Quantum bond vibrations in an acyclic C₁₃H₁₅⁺ skeleton

In a Su–Schrieffer–Heeger model without Coulomb terms, 12 π electrons in all, each of spin ½, move on 13 carbon atoms, bonded along 1–2–3–4–5–6–7–8–9, 4–11–12–13, 5–10. The one-electron matrix h has −t on each of the 12 bonds, and each t is the coordinate of its own untruncated oscillator, with the potential (t − 1)²/κ and the quantum ω. In units of an unstrained bond's hopping, κ = 0.6 and ω = 0.05. Enclose the ground energy E, counted from the free oscillators' zero-point energy.

Bounds are rounded outwards (lower ones down, upper ones up), and both terms of a bond's energy are rounded so as to lower it. The tables' gaps come from the printed numbers.

At t = 1, det(x + h) = x(x² − 2)(x¹⁰ − 10x⁸ + 33x⁶ − 42x⁴ + 18x² − 2). The occupied Hückel levels are −2.180, −1.696, −1.414, −1.302, −0.713, −0.412, which give −15.434. A Lewis structure that doubles 2–3, 4–11, 5–10, 6–7, 8–9, 12–13, at t = 1.6, gives E ≤ −6·2.6 = −15.6.

At any geometry the electrons' energy is at least −tr|X| − μ, with X = h − μ, and tr|X| ≤ tr(A + XA⁻¹X)/2 for every matrix A > 0. That is quadratic in the t's, so H lies above a set of softened harmonic oscillators. For μ = 0 and a diagonal A, each atom adds −A/2. A bond gains −ct², with c the mean of 1/A on its two atoms, and its ground energy is −c/(1 − κc) + (ω/2)(√(1 − κc) − 1).
A = 2, as in McClelland's bound, gives E ≥ −13·1 − 12(0.7143 + 0.0041) = −21.6208. Better, take A = 1.5 on the four atoms with one bond, 2 on the seven atoms with two bonds and 2.4 on the two atoms with three bonds:
three bonds of type 1–2: c = 7/12, 1 − κc = 13/20, energy −0.8975 − 0.0049
one bond of type 1–3: c = 13/24, 1 − κc = 27/40, energy −0.8025 − 0.0045
four bonds of type 2–2: c = 1/2, 1 − κc = 7/10, energy −0.7143 − 0.0041
three bonds of type 2–3: c = 11/24, 1 − κc = 29/40, energy −0.6322 − 0.0038
one bond of type 3–3: c = 5/12, 1 − κc = 3/4, energy −0.5556 − 0.0034
So E ≥ −(4·1.5 + 7·2 + 2·2.4)/2 − 3·0.9024 − 1·0.807 − 4·0.7184 − 3·0.636 − 1·0.559 = −21.2548.

From above, relaxing the bonds to t = 1 + κp, with p the bond order, moves the levels to −2.90, −2.37, −1.99, −1.85, −1.11, −0.74, at an elastic cost of 3.267. From the unrounded levels, that determinant gives E ≤ −18.651, and mixing in states with one phonon and one electron–hole pair gives E ≤ −18.668 (20 ms). The unrounded levels' HOMO–LUMO gap goes from 0.412 to 0.742. The tables give upper minus lower bound relative to the upper bound's gain over Hückel, here 3.234. The choice A = |X|, with μ at the Fermi level, makes the inequality exact at one geometry. At the relaxed one its diagonal is 1.34, 1.94, 1.64, 2.11, 2.16, 1.76, 1.79, 1.91, 1.42, 1.31, 1.64, 1.94, 1.34. The first two rows are worked above, and each later bound is a separate certificate with a full matrix A.
A | E ≥ | gap
a number | −21.6208 | 91%
by number of bonds | −21.2548 | 80%
|X| with every t ≈ 1.38 | −19.732 | 33%
|X| at the relaxed geometry | −18.748 | 2.5%
optimized (30 ms) | −18.746 | 2.4%

At the relaxed geometry the comparison potential touches the true one and is convex, so for classical nuclei that geometry is the global minimum (to 10⁻⁶ in energy). The optimized A leaves frequencies of 0.50, 0.52, 0.56, 0.57, 0.61, 0.69, 0.74, 0.79, 0.82, 0.82, 0.84, 0.86 times ω. Against the determinant it loses 0.095, 2.0% of that in the potential's minimum and 98.0% in zero-point energy, while the phonon admixture gains 0.017. Uncertified:
bonds | Hückel p | relaxed t | mean t in the lower bound
1–2, 12–13 | 0.81 | 1.50 | 1.50
2–3, 11–12 | 0.56 | 1.31 | 1.31
3–4, 4–11 | 0.60 | 1.37 | 1.37
4–5 | 0.38 | 1.20 | 1.20
5–6 | 0.45 | 1.22 | 1.23
5–10 | 0.81 | 1.52 | 1.51
6–7 | 0.80 | 1.51 | 1.51
7–8 | 0.48 | 1.24 | 1.24
8–9 | 0.87 | 1.55 | 1.54

one change | range of relaxed t | E ≥, relaxed A | E ≥, optimized A | E ≤ | gap
ω = 0.03 | as above | −18.709 | −18.708 | −18.661 | 1.5%
ω = 0.3 | as above | −19.227 | −19.175 | −18.742 | 13%
ω = 0.5 | as above | −19.611 | −19.488 | −18.791 | 21%
ω = 1 | as above | −20.571 | −20.204 | −18.887 | 38%
κ = 0.1 | 1.04 to 1.09 | −15.982 | −15.982 | −15.966 | 3.0%
κ = 0.2 | 1.07 to 1.18 | −16.532 | −16.532 | −16.501 | 2.9%
κ = 0.3 | 1.11 to 1.27 | −17.083 | −17.083 | −17.039 | 2.7%
κ = 1.2 | 1.34 to 2.13 | unstable | −22.126 | −21.985 | 2.2%
κ = 1.5 | 1.40 to 2.43 | unstable | −23.856 | −23.668 | 2.3%